Sturmian bounds for H₁₀⁹⁺ as a staggered square dumbbell

Nucleus 1 (charge 1) is at (0,0,1); nucleus 2 (charge 1) is at (0,0,−1); nuclei 3–6 (charge 1) are at height z = 2, 1.75 from the z axis, at azimuths 0°, 90°, 180° and 270°; nuclei 7–10 (charge 1) are at height z = −2, 1.75 from the z axis, at azimuths 45°, 135°, 225° and 315°. They are held fixed. An electron in ℝ³, at distances r₁, …, r₁₀ from them, has H = −½Δ − 1/r₁ − … − 1/r₁₀ in atomic units. We enclose its ground energy E.

Bounds are rounded outwards (lower ones down, upper ones up), and the ratios Mv/v up for E's lower bound and down for its upper one. Gaps and percentages of −E come from the printed bounds.

The point group D₄d makes the sites within {1,2} and {3–10} equivalent. The table gives the distances Rᵢⱼ, the potential of the other charges Zⱼ, and ⟨H⟩ (rounded up) in each nucleus's own 1s orbital. Distances, overlaps and matrices are shown rounded, but used unrounded.
site | to 1,2 | to 3–10 | Σ Zⱼ/Rᵢⱼ | 1s energy
1 | 2 | 2.02 (×4), 3.47 (×4) | 3.64 | −3.99
3 | 2.02, 3.47 | 2.47 (×2), 3.5, 4.22 (×2), 5.14 (×2) | 2.74 | −3.19
Site 1 gives E ≤ −3.99, and merging all 10 units of charge gives E ≥ −50.

In the inner product of −½Δ + k²/2, k/rᵢ = Σₙ Pᵢₙ/n, where Pᵢₙ projects on the n² Sturmians of shell n about site i (hydrogen orbitals, all with exponent k). So H ≥ −k²/2 exactly when K = Σ ZᵢPᵢₙ/n is at most k (Birman–Schwinger). Past shell N, replacing 1/n by 1/(N+1) raises K and gives a lower bound on E, while replacing it by 0 gives an upper bound. As Σₙ Pᵢₙ = 1, either leaves a finite matrix.

For N = 1, K ≤ 5 + ½Σ ZᵢPᵢ₁, and that sum's nonzero eigenvalues are those of Mᵢⱼ = S(Rᵢⱼ)Zⱼ, with the overlap S(R) = (1+kR)e^(−kR). For a positive v, the top one lies between the least and greatest (Mv)ᵢ/vᵢ (Collatz–Wielandt). At k = 5.6, S(2) = 0.00017 and the rest are under 0.0005. With v = 1 the greatest ratio is 1.001. So K ≤ 5 + 1.001/2 ≤ 5.6, and E ≥ −15.68.
For the upper bound, K ≥ Σ ZᵢPᵢ₁. At k = 1.57, S(2) = 0.179, S(2.02) = 0.176, S(2.47) = 0.100, S(3.47) = 0.028, S(3.5) = 0.027, S(4.22) = 0.010 and S(5.14) = 0.0028. Here are M, with its columns summed over equivalent sites, and a v:
M | 1,2 | 3–10 | v | Mv/v
1 | 1.179 | 0.814 | 2 | 1.586
3 | 0.204 | 1.253 | 1 | 1.660
So K reaches 1.586 ≥ 1.57, and E ≤ −1.23245.

More shells, with k tuned, give these bounds in interval arithmetic. Only functions invariant under D₄d are needed, as the ground state is positive.
N | functions | tail 10/(N+1) | lower | upper | gap/(−E) | time
1 | 2 | 5 | −15.2 | −1.2 | 334% | 20 ms
2 | 7 | 10/3 | −8.03 | −1.94 | 145% | 20 ms
3 | 16 | 5/2 | −5.46 | −2.63 | 68% | 20 ms
4 | 30 | 2 | −4.60 | −3.23 | 33% | 20 ms
6 | 80 | 10/7 | −4.25 | −3.98 | 6.4% | 30 ms
8 | 166 | 10/9 | −4.206 | −4.159 | 1.1% | 50 ms
12 | 488 | 10/13 | −4.195 | −4.183 | 0.29% | 0.3 s
16 | 1076 | 10/17 | −4.1924 | −4.1879 | 0.11% | 1.2 s
19 | 1740 | 1/2 | −4.1918 | −4.1891 | 0.064% | 3.7 s
From N = 12 to 19 the gap falls like N^−3.2. The upper bound passes site 1's −3.99 by N = 8. An uncertified Ritz calculation in 466 Gaussians gives −4.1907.

A cut only misprices the weight beyond it. Here, uncertified, are the N = 19 trial state's weights ⟨Pᵢₙ⟩ in percent, the Gaussians' ⟨1/rᵢ⟩ = −∂E/∂Zᵢ, and the same derivative of the N = 2 lower bound.
site | n=1 | 2 | 3 | 4 | 5 | 6 | n>6 | ⟨1/rᵢ⟩ | at N=2
1 | 25.0 | 26.9 | 19.8 | 16.0 | 9.2 | 2.1 | 1.0 | 0.862 | 2.11
3 | 1.1 | 4.3 | 13.3 | 24.1 | 24.0 | 15.5 | 17.7 | 0.391 | 1.46
So ⟨−½Δ⟩ ≈ −4.191 + 2×0.862 + 8×0.391 ≈ 0.66. Cutting only some sites from 12 shells to 2 drops the lower bound from −4.195 to −7.296 for {3–10} (74% of −E) and −4.323 for {1,2} (3.1%).

Changing the charge of {1,2}, at N = 12:
charge | E
0.25 | [−3.1023, −3.0938]
0.5 | [−3.4228, −3.4159]
0.75 | [−3.7855, −3.7784]
1 | [−4.195, −4.183]
1.25 | [−4.652, −4.632]
1.5 | [−5.159, −5.122]
E is concave in it, with slope −2⟨1/r₁⟩. So the chords from 1 to 0.75 and 1.25 prove 0.79 ≤ ⟨1/r₁⟩ ≤ 0.938.